Building the Kantorovich potential of three electrons on 13 sites of a square lattice

A finite lattice model has three electrons, at most one per site. The sites are A (2,0), B (0,1), C (2,1), D (3,1), E (0,2), F (1,2), G (3,2), H (0,3), J (1,3), K (2,3), L (1,4), M (2,4), P (3,4):

      A
  B   C D
  E F   G
  H J K
    L M P

The Coulomb pair energy 60/r is rounded to w = 60, 42, 30, 27, 21, 20, 19, 17, 15, 15, 14 at squared distances r² = 1, 2, 4, 5, 8, 9, 10, 13, 16, 17, 18. The mean occupations are ρ = A 0.1, B 0.1, C 0.1, D 0.2, E 0.2, F 0.2, G 0.6, H 0.6, J 0.3, K 0.2, L 0.2, M 0.1, P 0.1. A plan is a mixture of configurations (lists of occupied sites) with these means, and V is the least mean repulsion of any plan. No quantum state with these occupations has less.

The pair energies are
   B  C  D  E  F  G  H  J  K  L  M  P
A 27 60 42 21 27 27 17 19 20 15 15 15
B    30 20 60 42 19 30 27 21 19 17 14
C       60 27 42 42 21 27 30 19 20 19
D          19 27 60 17 21 27 17 19 20
E             60 20 60 42 27 27 21 17
F                30 42 60 42 30 27 21
G                   19 27 42 21 27 30
H                      60 30 42 27 19
J                         60 60 42 27
K                            42 60 42
L                               60 30
M                                  60

Given any potential u on the sites, call a configuration's repulsion minus its sum of u its net energy. If c is the lowest of the 286 net energies, averaging gives V ≥ c + Σ u_i ρ_i. Start from the potential of ρ less the one unit of charge nearest the site (its own first), rounded: u = A 38, B 43, C 51, D 40, E 54, F 66, G 48, H 55, J 73, K 65, L 53, M 48, P 42. The lowest is CJP, with c = 73 − 51 − 73 − 42 = −93, so V ≥ −93 + 161.5 = 68.5.

If every lowest configuration has at most k electrons in a set S, but ρ(S) > k, raising u on S by δ gains δ(ρ(S) − k), until a fuller configuration ties. Each step scans many sets for an S with a large gain. It lists the configurations that are lowest, then one that ties with them soonest and its present net energy.
1. S = DEFGHLM has ρ = 2.1 but gets none from CJP. AHK has 1 there, at 67 − 38 − 55 − 65 = −91, so δ = 2. Now u = (38, 43, 51, 42, 56, 68, 50, 57, 73, 65, 55, 50, 42), c = −93, V ≥ 72.7.
2. S = GH has ρ = 1.2 but gets at most 1 from AHK, BGJ, CJP, EGL. FGH has 2 there, at 91 − 68 − 50 − 57 = −84, so δ = 9. Now u = (38, 43, 51, 42, 56, 68, 59, 66, 73, 65, 55, 50, 42), c = −102, V ≥ 74.5.
3. S = DEHJ has ρ = 1.3 but gets 1 from AHK, BGJ, EGL, FGH, GHM. DHK has 2 there, at 74 − 42 − 66 − 65 = −99, so δ = 3. Now u = (38, 43, 51, 45, 59, 68, 59, 69, 76, 65, 55, 50, 42), c = −105, V ≥ 75.4.
4. S = ADFJLMP has ρ = 1.2 but gets 1 from AHK, BGJ, DHK, EGJ, EGL, FGH, GHM. DHM has 2 there, at 63 − 45 − 69 − 50 = −101, so δ = 4. Now u = (42, 43, 51, 49, 59, 72, 59, 69, 80, 65, 59, 54, 46), c = −109, V ≥ 76.2.
5. S = HJL has ρ = 1.1 but gets 1 from AHK, BGJ, DHK, DHM, EGJ, EGL, FGH, FGL, GHM. GHL has 2 there, at 82 − 59 − 69 − 59 = −105, so δ = 4. Now u = (42, 43, 51, 49, 59, 72, 59, 73, 84, 65, 63, 54, 46), c = −113, V ≥ 76.6.
6. S = C has ρ = 0.1 but gets none from AHK, BGJ, DHK, DHM, EGJ, EGL, FGH, FGL, GHL, GHM. CHP has 1 there, at 59 − 51 − 73 − 46 = −111, so δ = 2. Now u = (42, 43, 53, 49, 59, 72, 59, 73, 84, 65, 63, 54, 46), c = −113, V ≥ 76.8.

The lowest configurations can now be mixed into ρ, and such a plan attains the bound:
probability | configuration | repulsion | sum of u
0.2 | EGJ | 20 + 42 + 27 = 89 | 202
0.1 | AHK | 17 + 20 + 30 = 67 | 180
0.1 | BGJ | 19 + 27 + 27 = 73 | 186
0.1 | CHP | 21 + 19 + 19 = 59 | 172
0.1 | DHK | 17 + 27 + 30 = 74 | 187
0.1 | DHM | 17 + 19 + 27 = 63 | 176
0.1 | FGH | 30 + 42 + 19 = 91 | 204
0.1 | FGL | 30 + 30 + 21 = 81 | 194
0.1 | GHL | 19 + 21 + 42 = 82 | 195
Hence V = 0.2·89 + 0.1·67 + 0.1·73 + 0.1·59 + 0.1·74 + 0.1·63 + 0.1·91 + 0.1·81 + 0.1·82 = 76.8, which is 54.89 below the mean field, Σ_{i<j} w_ij ρ_i ρ_j = 131.69. Relative to that 54.89, the gap was 15% initially, 7.5% after step 1, 2.6% after step 3 and 0.36% after step 5.

Since c doesn't depend on ρ, the same u is a tangent bound for every other density:
charge moved | tangent bound | exact | an optimal plan
0.1 from D to G | 76.8 + 0.1·10 = 77.8 | 77.8 | 0.2 EGJ + 0.1 AHK + 0.1 BGJ + 0.1 CHP + 0.1 DHK + 0.1 FGH + 0.1 FGL + 0.1 GHL + 0.1 GHM
0.1 from L to D | 76.8 − 0.1·14 = 75.4 | 75.5 | 0.2 DHK + 0.2 FGH + 0.1 AGJ + 0.1 BGJ + 0.1 CHP + 0.1 DHM + 0.1 EGJ + 0.1 EGL
0.2 from J to P | 76.8 − 0.2·38 = 69.2 | 70.5 | 0.1 AHK + 0.1 BGJ + 0.1 CHP + 0.1 DHK + 0.1 DHP + 0.1 EGL + 0.1 EGM + 0.1 FGH + 0.1 FGL + 0.1 GHP
0.6 from H to L | 76.8 − 0.6·10 = 70.8 | 78.3 | 0.2 EGL + 0.2 FGL + 0.1 AKL + 0.1 BGL + 0.1 CKL + 0.1 DJM + 0.1 DJP + 0.1 GJL